A lower bound from overlapping impurity models for an 11-site piece of the triangular lattice in the attractive Hubbard model

The sites, with one orbital each, lie on a triangular grid:

   1
 2   3   4   5
       6       7   8
         9  10  11

The 15 nearest-neighbour bonds are 1–2–3–4–5, 7–8, 9–10–11, 1–3, 3–6, 4–6, 5–7, 6–9, 7–10, 7–11 and 8–11. The Hamiltonian is H = −t Σ hᵢⱼ + U Σ nᵢ↑nᵢ↓, where hᵢⱼ = Σσ (c†ᵢσ cⱼσ + h.c.) hops along a bond. Here t = −1 and U = −2, so energies are in units of |t|.

We bound E₀, the lowest energy of this finite lattice model with six electrons, by writing H as small impurity models plus free electrons.

Bounds are rounded outwards (lower ones down, upper ones up, after a tiny safety margin that can shift even round values). Gaps and their percentages come from the printed numbers.

The one-electron levels are −2.119, −1.770, −1.378, −1.176, −1, −0.548, 0.177, 1.037, 1.322, 2.563 and 2.893, so six free electrons close a shell below a gap of 0.202. The best determinant found gives −12.761 and a Lanczos vector of spin 0 over 27,225 determinants gives E₀ ≤ −13.235. The difference, 0.474, serves as the correlation energy.

Let P be the spin-summed density matrix of free electrons at a temperature τ. For τ = 2, the best of seven tried for single sites, the chemical potential is −2.27 and the occupations, each rounded from its full value, are 0.96, 0.88, 0.78, 0.73, 0.69, 0.59, 0.45, 0.32, 0.28, 0.16 and 0.14. In P, site i is tied to just one other orbital, its bath fᵢ ∝ Σ Pᵢⱼcⱼ over j ≠ i. Since −2n↑n↓ = −(n − 1)² − (n − 1), we take from H, for each site, the two-orbital piece −(nᵢ − 1)² − vΣσ(c†ᵢσfᵢσ + h.c.) + a(nᵢ − 1) + b(Σσ f†ᵢσfᵢσ − 1), with fᵢ normalized. What remains has no interaction, and the lowest energies of all the parts add up to a lower bound, although the fᵢ overlap. A piece's lowest energy is taken over all electron numbers. Below, fᵢ is row i of 100P, rounded and without its smallest entries, for the first of the equivalent sites; v, a and b are tuned; and the slack is the piece's mean in the symmetry-averaged trial state less its bound.

sites | fᵢ ∝ | v | a | b | energy ≥ | slack
1, 2 | −16c₂ − 16c₃ + 2c₄ + 2c₆ | 0.62 | 0.64 | 0.3 | −1.9401 | 0.022
3 | −16c₁ − 16c₂ − 16c₄ − 16c₆ + 2c₅ + 2c₉ | 0.81 | 0.53 | 0.68 | −2.2101 | 0.058
4 | −18c₅ − 16c₃ − 16c₆ + 2c₁ + 2c₂ + 2c₇ + 2c₉ | 0.77 | 0.6 | 0.52 | −2.1229 | 0.063
5 | −18c₄ − 18c₇ + 2c₃ + 2c₆ + 2c₈ + 2c₁₀ + 2c₁₁ | 0.71 | 0.69 | 0.38 | −2.0701 | 0.036
6 | −18c₉ − 16c₃ − 16c₄ + 2c₁ + 2c₂ + 2c₅ + 2c₁₀ | 0.75 | 0.57 | 0.5 | −2.0842 | 0.069
7 | −18c₅ − 16c₈ − 16c₁₀ − 14c₁₁ + 2c₄ + 2c₉ | 0.77 | 0.55 | 0.56 | −2.1192 | 0.077
8 | −16c₇ − 16c₁₁ + 4c₁₀ + 2c₅ | 0.6 | 0.58 | 0.28 | −1.8723 | 0.035
9 | −18c₆ − 18c₁₀ + 2c₃ + 2c₄ + 2c₇ + 2c₁₁ | 0.73 | 0.72 | 0.38 | −2.1128 | 0.038
10 | −18c₉ − 16c₇ − 16c₁₁ + 4c₈ + 2c₅ + 2c₆ | 0.71 | 0.55 | 0.47 | −2.0201 | 0.068
11 | −16c₈ − 16c₁₀ − 14c₇ + 2c₅ + 2c₉ | 0.79 | 0.62 | 0.53 | −2.1618 | 0.068

The 11 pieces add up to at least −22.6537. H's one-body matrix less theirs has eigenvalues e = −1.557, −1.317, −1.072, −1.067, −1.033, −1.013, −0.985, −0.935, −0.918, −0.859 and −0.835, and the remainder is Σ e(n − 1) over those orbitals, plus (U/2)(6 − 11) = 5. With 6 electrons Σ e(n − 1) is at least 3.698, so E₀ ≥ 5 + 3.698 − 22.6537 = −13.9557. The 11 pieces' slacks add up to 0.556, which is 77% of the 0.7207 between this and the upper bound. The pieces take so much hopping that the gap at the Fermi level shrinks from 0.202 to almost nothing in the remainder.

With P unrounded, τ sets how far the baths reach. A piece can also be a bond with its baths (orthogonalized to it and each other), any one-body terms and tuned shares of U. Each bound is found and verified in about 0.5 s for sites and 3.0 s for bonds, and gaps are shares of the correlation energy.

τ | neighbours' share of Σ Pᵢⱼ², i ≠ j | E₀ ≥ from 11 sites | gap | E₀ ≥ from 15 bonds | gap
0.1 | 68% | −14.508 | 269% | −13.789 | 117%
0.2 | 71% | −14.318 | 228% | −13.758 | 110%
0.3 | 75% | −14.223 | 208% | −13.707 | 100%
0.5 | 82% | −14.076 | 177% | −13.641 | 86%
0.7 | 87% | −13.970 | 155% | −13.626 | 82%
1 | 92% | −13.894 | 139% | −13.630 | 83%
2 | 98% | −13.894 | 139% | −13.670 | 92%

Without baths, the bounds and gaps are −16.536 (696%) for sites, −15.365 (449%) for bonds, −14.415 (249%) for triples and −13.922 (145%) for connected sets of four. At best, −13.626 ≤ E₀ ≤ −13.235. At other U, the best of those temperatures give:

U | best determinant | E₀ ≤ | τ | E₀ ≥ from sites | gap | τ | E₀ ≥ from bonds | gap
−0.5 | −11.0330 | −11.0694 | 0.1 | −11.2795 | 577% | 0.1 | −11.1677 | 270%
−1 | −11.548 | −11.695 | 1 | −12.137 | 301% | 0.7 | −11.924 | 156%
−4 | −16.278 | −17.218 | 2 | −17.978 | 81% | 1 | −17.664 | 47%
−8 | −26.234 | −27.180 | 2 | −27.916 | 78% | 2 | −27.499 | 34%